Interstitial ordering on the hexagonal lattice of chains, with V₁, V₂, V₃ and W

The infinite hexagonal lattice of chains consists of the integer points (x, y, z), with metric R² = 3x² + 3xy + 3y² + 2z². Each site has an occupation n = 0 or 1, and H = Σ V nᵢnⱼ + Σ W nᵢnⱼnₖ, counting each pair once, with couplings labelled by symmetry class. The particles model guest atoms in the octahedral holes of an hcp metal, ignoring any lower symmetry of the host. W acts on every image of the equilateral triangle (0,0,0), (1,0,0), (0,1,0) (2 per site).

class | R² | example | pairs per site
1 | 2 | (0,0,0) to (0,0,1) | 1
2 | 3 | (0,0,0) to (1,0,0) | 3
3 | 5 | (0,0,0) to (1,0,1) | 6

Bound the least energy per site E₀ at each filling θ from 0 to 1, for (V₁, V₂, V₃, W) = (12, 8, −2, 1), (4, 3, 1, 1), (12, 5, 4, 1), (12, 5, 4, 2) and (3, 1, 1, 1).

With spatial averages θ = ⟨n⟩, P = ⟨nᵢnⱼ⟩ and T = ⟨nᵢnⱼnₖ⟩, the energy per site is E = V₁P₁ + 3V₂P₂ + 6V₃P₃ + 2WT. An inequality that holds in every state of a small cluster can be averaged over all the cluster's symmetry images. That makes it a linear constraint on these moments in any configuration, periodic or not. Below, a, b, c, … are the values on a cluster's sites, in order, and brackets give the classes of their pairs. Coexisting domains of two structures attain the chord between their points (θ, E). Kanamori's method proves a chord to be E₀ by writing E minus the chord as a sum of nonnegative terms.

For (12, 8, −2, 1), E = 12P₁ + 24P₂ − 12P₃ + 2T. A search of periodic cells suggests these structures, with moments (θ, P₁, P₂, P₃, T):
I: the empty lattice; (0, 0, 0, 0, 0); E = 0
II: particles only where x − y − z ≡ 0 mod 3 (3-site cell); (1/3, 0, 0, 1/6, 0); E = −2
III: particles only where y + z ≡ 0 mod 2 (2-site cell); (1/2, 0, 1/6, 1/3, 0); E = 0
IV: vacancies only where x − y − z ≡ 0 mod 3 (3-site cell); (2/3, 1/3, 1/3, 1/2, 0); E = 6
V: the full lattice; (1, 1, 1, 1, 1); E = 26

On the triangle a (0,0,0), b (0,1,0), c (1,0,1) [ab in class 2; ac, bc in 3], the integer N = a+b−c has ⟨N⟩ = θ and ⟨N²⟩ = 3θ + 2P₂ − 4P₃, so N(N−1) ≥ 0 gives L₁ = θ + P₂ − 2P₃ ≥ 0.
Chord I–II is exact, as E + 6θ = 6L₁ + 12P₁ + 18P₂ + 2T ≥ 0.
On the equilateral triangle a (0,0,0), b (1,0,0), c (0,1,0) [all pairs in class 2], (a+b+c−1)(a+b+c−2) ≥ 0 gives L₂ = 1 − 3θ + 3P₂ ≥ 0.
Chord II–III is exact, as E − (12θ − 6) = 6L₁ + 6L₂ + 12P₁ + 2T ≥ 0.
On (0,0,0), (0,0,1) [in class 1], L₃ = ⟨(1−a)(1−b)⟩ = 1 − 2θ + P₁ ≥ 0.
Chord III–IV is exact, as E − (36θ − 18) = 6L₁ + 6L₂ + 12L₃ + 2T ≥ 0.
On (0,0,0), (1,0,0) [in class 2], L₄ = ⟨(1−a)(1−b)⟩ = 1 − 2θ + P₂ ≥ 0.
On (0,0,0), (1,0,0), (0,1,0) [all pairs in class 2; abc in T], ⟨a(1−b)(1−c) + b(1−a)(1−c) + c(1−a)(1−b)⟩ = 3θ − 6P₂ + 3T, so L₅ = θ − 2P₂ + T ≥ 0.
Chord IV–V is exact, as E − (60θ − 34) = 6L₁ + 12L₃ + 22L₄ + 2L₅ ≥ 0.

So at chemical potential μ the ground state has θ = 1/3 for −6 < μ < 12, θ = 1/2 for 12 < μ < 36 and θ = 2/3 for 36 < μ < 60. A linear program at fixed θ also bounds E₀, starting from the range that the one-site moment leaves each term alone (Fréchet's inequalities). The table gives its bound at the θ of II, III and IV as larger clusters are admitted, and the worst gap there, relative to the 25/4 by which III beats a random arrangement with the same θ, which has E = 25/4.

θ | 1/3 | 1/2 | 2/3 | gap
each term alone (Fréchet) | −4 | −6 | 4 | 96%
plus L on ≤ 3 sites | −2 | 0 | 6 | 0

For (4, 3, 1, 1), E = 4P₁ + 9P₂ + 6P₃ + 2T. The candidates are:
I: θ = 0, E = 0
VI: particles only where 2x − 2y + 3z ≡ 0 mod 6 (6-site cell); (1/6, 0, 0, 0, 0); E = 0
II: θ = 1/3, E = 1
III: θ = 1/2, E = 7/2
IV: θ = 2/3, E = 22/3
VII: vacancies only where 2x − 2y + 3z ≡ 0 mod 6 (6-site cell); (5/6, 2/3, 2/3, 2/3, 1/2); E = 41/3
V: θ = 1, E = 21

Chord I–VI is exact, as E = 4P₁ + 9P₂ + 6P₃ + 2T ≥ 0.
On a (0,0,0), b (1,0,0), c (0,1,0), d (0,0,1), e (1,0,1), f (0,1,1) [ad, be, cf in 1; ab, ac, bc, de, df, ef in 2; ae, af, bd, bf, cd, ce in 3], N = a+b+c+d+e+f has ⟨N⟩ = 6θ and ⟨N²⟩ = 6θ + 6P₁ + 12P₂ + 12P₃, so (N−1)(N−2) ≥ 0 gives L₆ = 1 − 6θ + 3P₁ + 6P₂ + 6P₃ ≥ 0.
Chord VI–II is exact, as E − (6θ − 1) = L₆ + P₁ + 3P₂ + 2T ≥ 0.
On the sites of L₆, N = a+b+c+d+e+f has ⟨N⟩ = 6θ and ⟨N²⟩ = 6θ + 6P₁ + 12P₂ + 12P₃, so (N−2)(N−3) ≥ 0 gives L₇ = 1 − 4θ + P₁ + 2P₂ + 2P₃ ≥ 0.
Chord II–III is exact, as E − (15θ − 4) = L₂ + 3L₇ + P₁ + 2T ≥ 0.
On the sites of L₆, N = a+b+c+d+e+f has ⟨N⟩ = 6θ and ⟨N²⟩ = 6θ + 6P₁ + 12P₂ + 12P₃, so (N−3)(N−4) ≥ 0 gives L₈ = 2 − 6θ + P₁ + 2P₂ + 2P₃ ≥ 0.
Chord III–IV is exact, as E − (23θ − 8) = L₁ + 4L₈ + 2T ≥ 0.
On the sites of L₆, N = a+b+c+d+e+f has ⟨N⟩ = 6θ and ⟨N²⟩ = 6θ + 6P₁ + 12P₂ + 12P₃, so (N−4)(N−5) ≥ 0 gives L₉ = 10 − 24θ + 3P₁ + 6P₂ + 6P₃ ≥ 0.
Chord IV–VII is exact, as E − (38θ − 18) = L₃ + 7L₄ + 2L₅ + L₉ ≥ 0.
On (0,0,0), (1,0,1) [in class 3], L₁₀ = ⟨(1−a)(1−b)⟩ = 1 − 2θ + P₃ ≥ 0.
Chord VII–V is exact, as E − (44θ − 23) = 4L₃ + 13L₄ + 2L₅ + 6L₁₀ ≥ 0.
So θ = 1/6 for 0 < μ < 6, θ = 1/3 for 6 < μ < 15, θ = 1/2 for 15 < μ < 23, θ = 2/3 for 23 < μ < 38 and θ = 5/6 for 38 < μ < 44.

For (12, 5, 4, 1), E = 12P₁ + 15P₂ + 24P₃ + 2T. The candidates are:
I: θ = 0, E = 0
VI: θ = 1/6, E = 0
VIII: particles only where 2x − 2y + 3z ≡ 0, 2 mod 6 (6-site cell); (1/3, 0, 1/6, 0, 0); E = 5/2
IX: particles only where z ≡ 0 mod 2 (2-site cell); (1/2, 0, 1/2, 0, 1/2); E = 17/2
X: vacancies only where 2x − 2y + 3z ≡ 0, 2 mod 6 (6-site cell); (2/3, 1/3, 1/2, 1/3, 1/2); E = 41/2
VII: θ = 5/6, E = 35
V: θ = 1, E = 53

Chord I–VI is exact, as E = 12P₁ + 15P₂ + 24P₃ + 2T ≥ 0.
Chord VI–VIII is exact, as E − (15θ − 5/2) = (5/2)L₆ + (9/2)P₁ + 9P₃ + 2T ≥ 0.
Chord VIII–IX is exact, as E − (36θ − 19/2) = 2L₅ + (19/2)L₇ + (5/2)P₁ + 5P₃ ≥ 0.
On a (0,0,0), b (1,0,0), c (0,1,0), d (0,0,1), e (1,0,1), f (0,1,1), add these lines, whose means follow the arrows:
  −3(a + b + c + d + e + f) → −18θ
  ad + be + cf → 3P₁
  ae + af + bd + bf + cd + ce → 6P₃
  abc + def → 2T
Over 2⁶ states the least sum is −8, so L₁₁ = 8 − 18θ + 3P₁ + 6P₃ + 2T ≥ 0.
Chord IX–X is exact, as E − (72θ − 55/2) = (3/2)L₃ + (15/2)L₈ + 3L₁₀ + L₁₁ ≥ 0.
Chord X–VII is exact, as E − (87θ − 75/2) = (3/2)L₃ + (5/2)L₉ + 3L₁₀ + L₁₁ ≥ 0.
Chord VII–V is exact, as E − (108θ − 55) = 12L₃ + 19L₄ + 2L₅ + 24L₁₀ ≥ 0.
So θ = 1/6 for 0 < μ < 15, θ = 1/3 for 15 < μ < 36, θ = 1/2 for 36 < μ < 72, θ = 2/3 for 72 < μ < 87 and θ = 5/6 for 87 < μ < 108.

For (12, 5, 4, 2), E = 12P₁ + 15P₂ + 24P₃ + 4T. The candidates are:
I: θ = 0, E = 0
VI: θ = 1/6, E = 0
VIII: θ = 1/3, E = 5/2
IX: θ = 1/2, E = 19/2
IV: θ = 2/3, E = 21
VII: θ = 5/6, E = 36
V: θ = 1, E = 55

Chord I–VI is exact, as E = 12P₁ + 15P₂ + 24P₃ + 4T ≥ 0.
Chord VI–VIII is exact, as E − (15θ − 5/2) = (5/2)L₆ + (9/2)P₁ + 9P₃ + 4T ≥ 0.
Chord VIII–IX is exact, as E − (42θ − 23/2) = 4L₅ + (23/2)L₇ + (1/2)P₁ + P₃ ≥ 0.
Chord IX–IV is exact, as E − (69θ − 25) = 3L₅ + (21/2)L₈ + (1/2)L₁₁ ≥ 0.
Chord IV–VII is exact, as E − (90θ − 39) = 3L₄ + 2L₉ + 2L₁₁ ≥ 0.
Chord VII–V is exact, as E − (114θ − 59) = 12L₃ + 23L₄ + 4L₅ + 24L₁₀ ≥ 0.
So θ = 1/6 for 0 < μ < 15, θ = 1/3 for 15 < μ < 42, θ = 1/2 for 42 < μ < 69, θ = 2/3 for 69 < μ < 90 and θ = 5/6 for 90 < μ < 114. At θ = 1/2 the linear program's bound, with Fréchet's inequalities always kept, drops from 19/2 to 9 without L₅. No other single L matters there.

For (3, 1, 1, 1), E = 3P₁ + 3P₂ + 6P₃ + 2T. The candidates are:
I: θ = 0, E = 0
VI: θ = 1/6, E = 0
VIII: θ = 1/3, E = 1/2
III: θ = 1/2, E = 5/2
IV: θ = 2/3, E = 5
VII: θ = 5/6, E = 9
V: θ = 1, E = 14

Chord I–VI is exact, as E = 3P₁ + 3P₂ + 6P₃ + 2T ≥ 0.
Chord VI–VIII is exact, as E − (3θ − 1/2) = (1/2)L₆ + (3/2)P₁ + 3P₃ + 2T ≥ 0.
On the sites of L₁₁, add:
  −2(a + b + c + d + e + f) → −12θ
  ad + be + cf → 3P₁
  ae + af + bd + bf + cd + ce → 6P₃
  2(abc + def) → 4T
Over 2⁶ states the least sum is −4, so L₁₂ = 4 − 12θ + 3P₁ + 6P₃ + 4T ≥ 0.
Chord VIII–III is exact, as E − (12θ − 7/2) = (3/2)L₇ + (1/2)L₁₂ ≥ 0.
Chord III–IV is exact, as E − (15θ − 5) = (3/2)L₈ + (1/2)L₁₂ ≥ 0.
Chord IV–VII is exact, as E − (24θ − 11) = 3L₄ + L₁₁ ≥ 0.
Chord VII–V is exact, as E − (30θ − 16) = 3L₃ + 7L₄ + 2L₅ + 6L₁₀ ≥ 0.
So θ = 1/6 for 0 < μ < 3, θ = 1/3 for 3 < μ < 12, θ = 1/2 for 12 < μ < 15, θ = 2/3 for 15 < μ < 24 and θ = 5/6 for 24 < μ < 30.

The searches whose results were kept took 1 s.